The spin population of Al in AlH₂ from energy bounds alone

AlH₂ lies in the yz plane, with z pointing from Al along the bisector of its two equal bonds. It has Al–H = 1.61 Å and ∠HAlH = 118°. Ĥ is the Coulomb Hamiltonian of 5 electrons (10 more are frozen) in 6 orbitals: 4a₁² 2b₂² 5a₁¹ of Hartree–Fock (ROHF) in cc-pVDZ, and the 3 virtual combinations closest to the STO-3G space. Its rounded integrals define a finite-basis problem, not the continuum one. Energies are in mEh, with totals counted from E(ROHF) = −243.025 Eh. The spin-averaged Fock levels are 4a₁ −537 (54% on H), 2b₂ −424 (70% on H), 5a₁ −121 (91% on Al), 2b₁ 183 (100% on Al), 6a₁ 426 (62% on Al) and 3b₂ 507 (70% on Al). Percentages are uncertified weights of orbitals on sets of like atoms and, below, of vectors in excitations i → a of the ROHF determinant (only the largest are listed).

ψ is the lowest of 59 ²A₁ states (in C₂v), and A is the spin population of Al, n↑ − n↓ on that atom for the largest S_z. Operators are projected on these states. Atomic orbitals are the valence STO-3G functions, projected on the active orbitals and Löwdin-orthogonalized. Enclose ⟨A⟩ in ψ from the concavity of the lowest energy of Ĥ + λA, using a sharp floor under the second level and these trial states, found anew at each λ in fixed orbitals: Ritz vectors in the Hartree–Fock determinant's Krylov spaces. Bounds are rounded outwards. Widths are taken from the printed bounds; other table entries, intermediate steps and diagnostics use unrounded values.

As exceptions, the worked example's bounds on ⟨A⟩, its δ, each λ* and ratios quoted in the text come from the printed numbers. The Ritz bound U is rounded up, and Temple's L down.

The ROHF value is 0.908. A's spectrum lies between A₋ = −1 and A₊ = 3. With ψ as a trial state, the lowest ²A₁ level of Ĥ + λ(A − 0.91) obeys E₀(λ) ≤ E₀(0) + λ(⟨A⟩ − 0.91). So ⟨A⟩ is enclosed by a Ritz bound U ≥ E₀(0) and Temple's L = E − σ²/(β − E) ≤ E₀(±λ), where E and σ are a trial state's mean energy and spread. β is the second level (at λ = 0, 74% 4a₁ → 5a₁) rounded down, and is proved by an untimed Cholesky factorization after lifting the lowest state. λ is in mEh.

Krylov 4 (4 functions) has U = −25.246. At λ = 20, L = −26.5767 − 15.018²/(261 + 26.5767) ≈ −27.361, so ⟨A⟩ ≥ 0.91 + (−27.361 + 25.246)/20 ≈ 0.804. At λ = −20, L = −24.7797 − 7.2948²/(277 + 24.7797) ≈ −24.957, so ⟨A⟩ ≤ 0.91 + (−25.246 + 24.957)/20 ≈ 0.896.
λ | E | σ | β | L | ⟨A⟩
−100 | −30.406 | 17.7 | 309 | −31.332 | ≤ 0.971
−50 | −25.522 | 9.94 | 289 | −25.837 | ≤ 0.922
−20 | −24.780 | 7.29 | 277 | −24.957 | ≤ 0.896
−10 | −24.912 | 8.17 | 273 | −25.137 | ≤ 0.900
−5 | −25.053 | 8.95 | 271 | −25.324 | ≤ 0.926
0 | −25.246 | 9.93 | 269 | −25.582 | –
5 | −25.493 | 11.1 | 267 | −25.911 | ≥ 0.777
10 | −25.796 | 12.3 | 265 | −26.316 | ≥ 0.803
20 | −26.577 | 15.0 | 261 | −27.361 | ≥ 0.804
50 | −30.457 | 23.3 | 249 | −32.402 | ≥ 0.766
100 | −42.553 | 33.8 | 232 | −46.705 | ≥ 0.695

Summed over excited states, the uncertified curvature −E₀″(0) is χ = 2×0.487²/295 (74% 4a₁ → 5a₁) + 2×0.292²/410 (60% 5a₁ → 6a₁) + 2×0.324²/587 (43% 2b₂ → 3b₂) + … ≈ 0.00242. If the uncertainty δ = U − L(0) = 0.336 and χ stayed constant, ±λ would give a width of 2δ/λ + χλ, which is least, 0.081, at λ* = √(0.672/0.00242) ≈ 17. Of the actual 0.092, rounding aside, about 53% comes from curvature, 31% from the errors of L and the rest from the error of U. Upper bounds E cannot replace L: doing so at λ = ±5 would claim [0.8606, 0.8714], and miss the true 0.8584.

For each trial space, trying round λ in a range set by λ*, the excitation gap and A's spread, and with the width in units of 0.0497, the distance from ROHF's 0.9081 to the uncertified true 0.8584:
trial | dimension | ms each | δ | λ* | best λ tried | lower | upper | width
ROHF | 1 | <0.1 | 100 | 290 | ±200 | −0.3 | 1.5 | 36
Krylov 2 | 2 | <0.1 | 6.3 | 72 | 50, −100 | 0.63 | 1.04 | 8.2
Krylov 4 | 4 | 0.1 | 0.34 | 17 | ±20 | 0.804 | 0.896 | 1.9
Krylov 6 | 6 | 0.2 | 0.050 | 6.4 | ±5 | 0.840 | 0.873 | 0.66
Krylov 8 | 8 | 0.2 | 0.0020 | 1.3 | ±1 | 0.8551 | 0.8617 | 0.13

From Krylov 4 to Krylov 8, δ shrinks 170-fold and the width 14-fold. The ROHF value, 0.908099, is first excluded by Krylov 4, and Krylov 8 proves that correlation in this space lowers ⟨A⟩ by 0.0463 to 0.0530. ⟨A⟩ is positive, as Krylov 2 is the first to prove. Of the uncertified shift, −0.0497, changes of spin occupation (chiefly 4a₁ +0.005, 5a₁ −0.010, 6a₁ +0.002 and 3b₂ +0.002) supply −0.0039. The other −0.0458 is off-diagonal, A_pq times the spin density matrix, with its largest terms from 4a₁–6a₁ (2×0.447×(−0.0290) ≈ −0.026), 2b₂–3b₂ (2×0.460×(−0.0110) ≈ −0.010) and 4a₁–5a₁ (2×0.222×(−0.0214) ≈ −0.0095).

Varying Al–H, with new orbitals but λ kept near its best value above, Krylov 8 gives:
Al–H | ROHF value | β − U | δ | λ | lower | upper
1.40 Å | 0.938 | 348 | 0.00088 | ±1 | 0.9117 | 0.9153
1.61 Å | 0.908 | 294 | 0.0020 | ±1 | 0.8551 | 0.8617
1.90 Å | 0.849 | 216 | 0.0084 | ±2 | 0.726 | 0.744
2.20 Å | 0.744 | 157 | 0.048 | ±5 | 0.503 | 0.552
2.60 Å | 0.278 | 129 | 0.015 | ±2 | 0.132 | 0.157

So ⟨A⟩ falls at each step from 1.40 Å to 2.60 Å.